A particle in a floor plan of 16 rectangles

· A · · ·
B C D · ·
E F G H I
J K L M N
O · · P ·

The columns are 4, 4, 4, 2 and 2 wide, and the rows, from the top, 1, 3, 1, 4 and 3 high. Bound the lowest eigenvalue λ of the continuum −∇² in the lettered region, with ψ = 0 on its walls. Then bound the probabilities of some well-occupied rectangles.

Bounds, including those on probabilities, are rounded outwards (lower ones down, upper ones up). Gaps and the probabilities' ranges come from the printed bounds.

Enlarging the region lowers λ, so the enclosing 16×12 box gives λ ≥ π²(1/256 + 1/144) ≥ 0.1070. Rounding it into a disc of the same area 138 also lowers it (Faber–Krahn), so λ ≥ 2.4048²π/138 ≥ 0.1316. Along a wall-to-wall chord of length ℓ, the kinetic energy is at least π²/ℓ² per unit probability. Summed over the axis-parallel chords through a point, 1/ℓ² is 1/256 + 1/121 = 377/30976 in E and J; 1/144 + 1/121 = 265/17424 in B; 1/256 + 1/81 = 337/20736 in F and K; 1/144 + 1/81 = 25/1296 in C; 1/256 + 1/64 = 5/256 in G, H, L and M; 1/144 + 1/64 = 13/576 in D; and no less in A, I, N, O and P. So λ ≥ 377π²/30976 ≥ 0.1201.

The inscribed 12×8 rectangle BCDEFGJKL gives λ ≤ 13π²/576 ≤ 0.2228. A better trial state mixes the normalized ground states of four rectangles, each extended by zero: u₁ on BCDEFGJKL (12×8, level 0.2228), u₂ on EFGHIJKLMN (16×5, level 0.4334), u₃ on BEJO (4×11, level 0.6985) and u₄ on ACFK (4×9, level 0.7387). Where they overlap, (∫uᵢuⱼ, ∫∇uᵢ·∇uⱼ) is (0.679, 0.132) for u₁u₂; (0.311, 0.0469) for u₁u₃; (0.700, 0.134) for u₁u₄; (0.196, 0.0236) for u₂u₃; (0.391, 0.0629) for u₂u₄. These are rounded to the safe side, and ψ = 20u₁ + 2u₂ + u₃ + u₄ has ∫ψ² ≥ 503.108 and ∫|∇ψ|² ≤ 110.4328, so λ ≤ 0.2196.

Hersch's method gives each shared edge its own number p, and adds p∫ψ² over that edge to the energy on one side and −p∫ψ² on the other, which changes nothing in total. Each rectangle then separates into intervals with these Robin coefficients at their ends (∞ at walls), and λ is at least the lowest rectangle's level. The table gives each interval's two coefficients and its ground state, with rounded constants and coordinates measured within the rectangle, and adds up the exact levels, each rounded down.

rectangle | x ends: ground state | y ends: ground state | level ≥
A | (∞, ∞): sin(πx/4) | (−1.13, ∞): sinh(0.633(1−y)) | 0.6168 − 0.4003 = 0.2165
B | (∞, −0.24): sin(0.0863x) | (−0.13, ∞): sin(0.425(3−y)) | 0.0074 + 0.1802 = 0.1876
C | (0.24, 0.18): cos(0.302x − 0.67) | (−0.12, 1.13): sin(0.311(3−y) + 0.27) | 0.0912 + 0.0969 = 0.1881
D | (−0.18, ∞): sin(0.223(4−x)) | (−0.18, ∞): sin(0.374(3−y)) | 0.0496 + 0.1399 = 0.1895
E | (∞, −0.17): sin(0.237x) | (0.01, 0.13): cos(0.367y − 0.027) | 0.0563 + 0.1349 = 0.1912
F | (0.17, 0.11): cos(0.252x − 0.59) | (0.01, 0.12): cos(0.355y − 0.028) | 0.0633 + 0.1257 = 0.1890
G | (−0.11, 1.03): sin(0.225(4−x) + 0.22) | (−0.03, 0.18): cos(0.371y + 0.081) | 0.0507 + 0.1376 = 0.1883
H | (−1.03, 0.31): cosh(1.05(2−x) + 0.31) | (−0.53, ∞): sin(1.13(1−y)) | −1.0965 + 1.2845 = 0.1880
I | (−0.31, ∞): sin(0.514(2−x)) | (−1.02, ∞): sinh(0.245(1−y)) | 0.2642 − 0.0603 = 0.2039
J | (∞, −0.08): sin(0.334x) | (0.68, −0.01): sin(0.285y + 0.40) | 0.1114 + 0.0810 = 0.1924
K | (0.08, 0.1): cos(0.206x − 0.37) | (∞, −0.01): sin(0.386y) | 0.0423 + 0.1491 = 0.1914
L | (−0.1, 0.35): sin(0.143(4−x) + 0.39) | (∞, 0.03): sin(0.411y) | 0.0205 + 0.1688 = 0.1893
M | (−0.35, 0.64): sinh(0.258(2−x) + 0.43) | (1.51, 0.53): sin(0.512y + 0.33) | −0.0664 + 0.2618 = 0.1954
N | (−0.64, ∞): sinh(0.471(2−x)) | (∞, 1.02): sin(0.645y) | −0.2222 + 0.4154 = 0.1932
O | (∞, ∞): sin(πx/4) | (∞, −0.68): sinh(0.654y) | 0.6168 − 0.4272 = 0.1896
P | (∞, ∞): sin(πx/2) | (∞, −1.51): sinh(1.51y) | 2.4674 − 2.2791 = 0.1883

Hence λ ≥ 0.1876, set by B. Subdividing tightens this. Each row below uses the optimal p on its grid for the lower bound, and Rayleigh–Ritz with piecewise biquadratic functions for the upper one. Graded parts grow as 1:3:5:… from both ends.

parts per side | numbers p | functions | lower | upper | gap/upper | time
1 | 21 | 43 | 0.1901 | 0.2009 | 5.4% | 10 ms
2 equal | 106 | 213 | 0.1930 | 0.1992 | 3.1% | 30 ms
4 equal | 468 | 937 | 0.1955 | 0.1985 | 1.5% | 50 ms
8 equal | 1960 | 3921 | 0.1969 | 0.1983 | 0.71% | 0.2 s
8 graded | 1960 | 3921 | 0.19750 | 0.19813 | 0.32% | 0.2 s
16 graded | 8016 | 16033 | 0.19792 | 0.19811 | 0.096% | 1.0 s

The certificate's 0.1876 closes 84% of the gap between Faber–Krahn's 0.1316 and the upper bound 0.19811.

Add a potential ±v where the ground state has probability P. As a trial state it gives λ(±v) ≤ λ ± vP, so with λ ≤ 0.19811, Hersch's lower bounds on λ(+v) and λ(−v) confine P.

place | v | λ(+v) ≥ | λ(−v) ≥ | proved range of P | best trial state
K | 0.02 | 0.20298 | 0.19241 | 24.3% to 28.5% | 26.5%
C | 0.05 | 0.20627 | 0.18824 | 16.3% to 19.8% | 18.0%
F | 0.05 | 0.20418 | 0.19114 | 12.1% to 14.0% | 13.0%
L | 0.02 | 0.20016 | 0.19522 | 10.2% to 14.5% | 12.3%